Landau levels with both Rashba and Dresselhaus coupling

An electron in the continuum plane has H = ½π² + (σ_xπ_y − σ_yπ_x) + 0.8(σ_xπ_x − σ_yπ_y) − 0.2σ_z, with π = p + (−y, x) for a field B = 2, Pauli matrices σ and ħ = m = e = 1. With n the Landau index, the parity (−1)ⁿσ_z is conserved. Enclose E, the lowest Landau level of parity −1.

Bounds, including intermediate ones, are rounded outwards (lower ones down, upper ones up). Relative gaps and percentages come from the printed numbers.

The state (n, σ_z) has energy 2(n + ½) − 0.2σ_z. The Rashba term joins (n, ↑) to (n + 1, ↓), with the squared element 2·2·1²(n + 1) = 4(n + 1). The Dresselhaus term joins (n, ↓) to (n + 1, ↑), with 2.56(n + 1). The sector is a chain with energies aᵢ and bonds bᵢ from i to i + 1:
i | n, spin | aᵢ | bᵢ²
0 | 0, ↓ | 1.2 | 2.56
1 | 1, ↑ | 2.8 | 8
2 | 2, ↓ | 5.2 | 7.68
3 | 3, ↑ | 6.8 | 16
4 | 4, ↓ | 9.2 | 12.8
5 | 5, ↑ | 10.8 | 24
6 | 6, ↓ | 13.2 | 17.92
7 | 7, ↑ | 14.8 | 32
8 | 8, ↓ | 17.2 | 23.04
9 | 9, ↑ | 18.8 | 40

Completing the square on the lowering operator leaves 1 − 0.2 − 2 = −1.2 for ↑ and 1 + 0.2 − 1.28 = −0.08 for ↓, so H ≥ −1.2.

Cutting the chain gives upper bounds. For lower bounds, Cauchy–Schwarz trades each bond b of the tail for shifts −w and −b²/w of its two sites. If the tail then stays above ε, there are at most as many levels below ε as negative pivots dᵢ = aᵢ − ε − bᵢ²/dᵢ₊₁.

Keep 4 sites, with w alternating between 2 and 1.4 from b₃ on. Site 4 becomes 9.2 − 1.4 − 16/2 ≥ −0.200, and site 5 becomes 10.8 − 2 − 12.8/1.4 ≥ −0.343. Every two sites these rise by 0 and 0.34. At ε = −0.537:
  d₃ = 7.337 − 2 ≈ 5.337
  d₂ = 5.737 − 7.68/5.337 ≈ 4.29799
  d₁ = 3.337 − 8/4.29799 ≈ 1.47566
  d₀ = 1.737 − 2.56/1.47566 ≈ 0.0022
With no negative pivots, E ≥ −0.537. The plain cut at ε = −0.468 has
  d₃ = 7.268
  d₂ = 5.668 − 7.68/7.268 ≈ 4.61131
  d₁ = 3.268 − 8/4.61131 ≈ 1.53314
  d₀ = 1.668 − 2.56/1.53314 ≈ −0.0018
With one negative pivot, E ≤ −0.468.

Keep 8 sites, with w alternating between 2 and 1.4 from b₇ on. Site 8 becomes 17.2 − 1.4 − 32/2 ≥ −0.200000, and site 9 becomes 18.8 − 2 − 23.04/1.4 ≥ 0.342857. Every two sites these rise by 0 and 0.34. At ε = −0.532006:
  d₇ = 15.332006 − 2 ≈ 13.332006
  d₆ = 13.732006 − 17.92/13.332006 ≈ 12.3878722
  d₅ = 11.332006 − 24/12.3878722 ≈ 9.39462728
  d₄ = 9.732006 − 12.8/9.39462728 ≈ 8.36952512
  d₃ = 7.332006 − 16/8.36952512 ≈ 5.42030853
  d₂ = 5.732006 − 7.68/5.42030853 ≈ 4.31511249
  d₁ = 3.332006 − 8/4.31511249 ≈ 1.47805665
  d₀ = 1.732006 − 2.56/1.47805665 ≈ 0.0000020
With no negative pivots, E ≥ −0.532006. The plain cut at ε = −0.531963 has
  d₇ = 15.331963
  d₆ = 13.731963 − 17.92/15.33196 ≈ 12.563163
  d₅ = 11.331963 − 24/12.563163 ≈ 9.421616
  d₄ = 9.731963 − 12.8/9.421616 ≈ 8.373385
  d₃ = 7.331963 − 16/8.373385 ≈ 5.4211468
  d₂ = 5.731963 − 7.68/5.4211468 ≈ 4.3152886
  d₁ = 3.331963 − 8/4.3152886 ≈ 1.4780893
  d₀ = 1.731963 − 2.56/1.4780893 ≈ −0.0000027
With one negative pivot, E ≤ −0.531963.

In exact arithmetic, with gaps relative to the cyclotron energy 2:
sites | first w | lower | upper | relative gap | seconds
1 | 1.9 | −0.8 | 1.3 | 1.1 | 0.03
2 | 2 | −0.62 | 0.22 | 0.42 | 0.04
3 | 1.5 | −0.55 | −0.32 | 0.12 | 0.03
4 | 2 | −0.537 | −0.468 | 0.035 | 0.04
5 | 1.4 | −0.533 | −0.520 | 0.0065 | 0.03
6 | 2 | −0.5322 | −0.5296 | 0.0013 | 0.04
8 | 2 | −0.532006 | −0.531963 | 2.2e-5 | 0.04
10 | 2 | −0.53200411 | −0.53200371 | 2.0e-7 | 0.04
12 | 2 | −0.5320040988 | −0.5320040964 | 1.2e-9 | 0.04

The eigenstate's weights on sites 0 to 7 are about 0.3519, 0.4123, 0.1771, 0.0463, 0.0106, 0.0015, 2.4e-4 and 2.4e-5 (uncertified). They give ⟨σ_z⟩ ≈ −0.080. Second-order perturbation theory from site 0 gives 1.2 − 2.56/1.6 ≈ −0.400, which is above the best upper bound by 6.6% of 2.

The first three levels of each parity:
parity | level | lower | upper
+1 | 1 | −0.75037 | −0.75036
+1 | 2 | 1.26478 | 1.26479
+1 | 3 | 3.55249 | 3.55250
−1 | 1 | −0.53201 | −0.53200
−1 | 2 | 1.47972 | 1.47973
−1 | 3 | 3.15698 | 3.15699
The ground level has parity +1, and the first gap lies between 0.21835 and 0.21837, against 0.4 without spin–orbit coupling.